Testing nine moments of two boson modes

The a are boson annihilation operators. Does any state have these means?
  (a) ⟨a₂³⟩ = 0.4, ⟨a₂⁴⟩ = −0.2, ⟨a₁a₂⟩ = 0, ⟨a₁a₂²⟩ = 0.6, ⟨a₁†a₁⟩ = 1.6, ⟨a₂†a₂⟩ = 0.1, ⟨a₂†a₂²⟩ = 0.1, ⟨a₂†²a₁⟩ = 0, ⟨a₂†²a₂²⟩ = 0.4
  (b) ⟨a₂³⟩ = 0, ⟨a₂⁴⟩ = 0, ⟨a₁a₂⟩ = −0.08, ⟨a₁a₂²⟩ = 0, ⟨a₁†a₁⟩ = 0.66, ⟨a₂†a₂⟩ = 0.36, ⟨a₂†a₂²⟩ = −0.08, ⟨a₂†²a₁⟩ = −0.32, ⟨a₂†²a₂²⟩ = 0.32
  (c) ⟨a₂³⟩ = 0.2, ⟨a₂⁴⟩ = 0, ⟨a₁a₂⟩ = −0.3, ⟨a₁a₂²⟩ = −0.3, ⟨a₁†a₁⟩ = 1.24, ⟨a₂†a₂⟩ = 0.32, ⟨a₂†a₂²⟩ = −0.06, ⟨a₂†²a₁⟩ = 0, ⟨a₂†²a₂²⟩ = 0.06
  (d) ⟨a₂³⟩ = −0.1, ⟨a₂⁴⟩ = 0, ⟨a₁a₂⟩ = −0.42, ⟨a₁a₂²⟩ = 0.4, ⟨a₁†a₁⟩ = 1.22, ⟨a₂†a₂⟩ = 0.48, ⟨a₂†a₂²⟩ = 0.04, ⟨a₂†²a₁⟩ = −0.04, ⟨a₂†²a₂²⟩ = 0.08

(a) For A = x₁·a₁† + x₂·a₂ + x₃·a₂†² + x₄·a₂² with real x, every state has ⟨A†A⟩ = xᵀMx ≥ 0. Here Mᵢⱼ is the real part of ⟨Oᵢ†Oⱼ⟩, for the operators O in A. The given means are real, so the adjoint of each operator has the same mean:
  M₁₁ = 1 + ⟨a₁†a₁⟩; M₁₂ = ⟨a₁a₂⟩; M₁₃ = ⟨a₂†²a₁⟩; M₁₄ = ⟨a₁a₂²⟩
  M₂₂ = ⟨a₂†a₂⟩; M₂₃ = ⟨a₂³⟩; M₂₄ = ⟨a₂†a₂²⟩
  M₃₃ = 2 + 4⟨a₂†a₂⟩ + ⟨a₂†²a₂²⟩; M₃₄ = ⟨a₂⁴⟩
  M₄₄ = ⟨a₂†²a₂²⟩
With the given numbers, M = [[2.6, 0, 0, 0.6], [0, 0.1, 0.4, 0.1], [0, 0.4, 2.8, −0.2], [0.6, 0.1, −0.2, 0.4]]. No principal 2 × 2 minor is negative. Completing squares,
  10xᵀMx = (2/13)(13x₁ + 3x₄)² + (x₂ + 4x₃ + x₄)² + 3(2x₃ − x₄)² − (18/13)x₄².

The squared forms are independent, so a negative coefficient makes xᵀMx negative for some x, and no state has these means. For example, A = a₁† + 6a₂ − 3a₂² − a₂†² demands 3 + 12⟨a₁a₂⟩ + ⟨a₁†a₁⟩ + 40⟨a₂†a₂⟩ − 6⟨a₁a₂²⟩ − 2⟨a₂†²a₁⟩ − 12⟨a₂³⟩ − 36⟨a₂†a₂²⟩ + 6⟨a₂⁴⟩ + 10⟨a₂†²a₂²⟩ ≥ 0, but 3 + 1.6 + 40·0.1 − 6·0.6 − 12·0.4 − 36·0.1 + 6·(−0.2) + 10·0.4 = −0.6.

(b) With the given numbers, M = [[1.66, −0.08, −0.32, 0], [−0.08, 0.36, 0, −0.08], [−0.32, 0, 3.76, 0], [0, −0.08, 0, 0.32]]. Completing squares,
  50xᵀMx = (−x₂ + 4x₄)² + (1/17)(−4x₁ + 17x₂)² + (4/47)(−4x₁ + 47x₃)² + (64477/799)x₁².

No square has a negative coefficient, which proves nothing by itself. But the means are those of (4 + 4a₁† + a₂† − a₁†a₂† − 2a₁†² − 2a₂†²)|0⟩, of squared norm 50.

(c) With the given numbers, M = [[2.24, −0.3, 0, −0.3], [−0.3, 0.32, 0.2, −0.06], [0, 0.2, 3.34, 0], [−0.3, −0.06, 0, 0.06]]. Completing squares,
  50xᵀMx = (1/167)(10x₂ + 167x₃)² + 3(−5x₁ − x₂ + x₄)² + (1/37)(37x₁ − 30x₂)² − (73673/6179)x₂².

No state has these means: A = a₁† + 2a₂ + 4a₂² demands 1 + 4⟨a₁a₂⟩ + ⟨a₁†a₁⟩ + 4⟨a₂†a₂⟩ + 8⟨a₁a₂²⟩ + 16⟨a₂†a₂²⟩ + 16⟨a₂†²a₂²⟩ ≥ 0, but 1 + 4·(−0.3) + 1.24 + 4·0.32 + 8·(−0.3) + 16·(−0.06) + 16·0.06 = −0.08.

(d) With the given numbers, M = [[2.22, −0.42, −0.04, 0.4], [−0.42, 0.48, −0.1, 0.04], [−0.04, −0.1, 4, 0], [0.4, 0.04, 0, 0.08]]. Completing squares,
  50xᵀMx = (10x₁ + x₂ + 2x₄)² + (1/11)(11x₁ − 31x₂ − 2x₃)² + (9/2684)(−13x₂ + 244x₃)² − (15843/244)x₂².

No state has these means: A = a₁† + a₂ − 3a₂² demands 1 + 2⟨a₁a₂⟩ + ⟨a₁†a₁⟩ + ⟨a₂†a₂⟩ − 6⟨a₁a₂²⟩ − 6⟨a₂†a₂²⟩ + 9⟨a₂†²a₂²⟩ ≥ 0, but 1 + 2·(−0.42) + 1.22 + 0.48 − 6·0.4 − 6·0.04 + 9·0.08 = −0.06.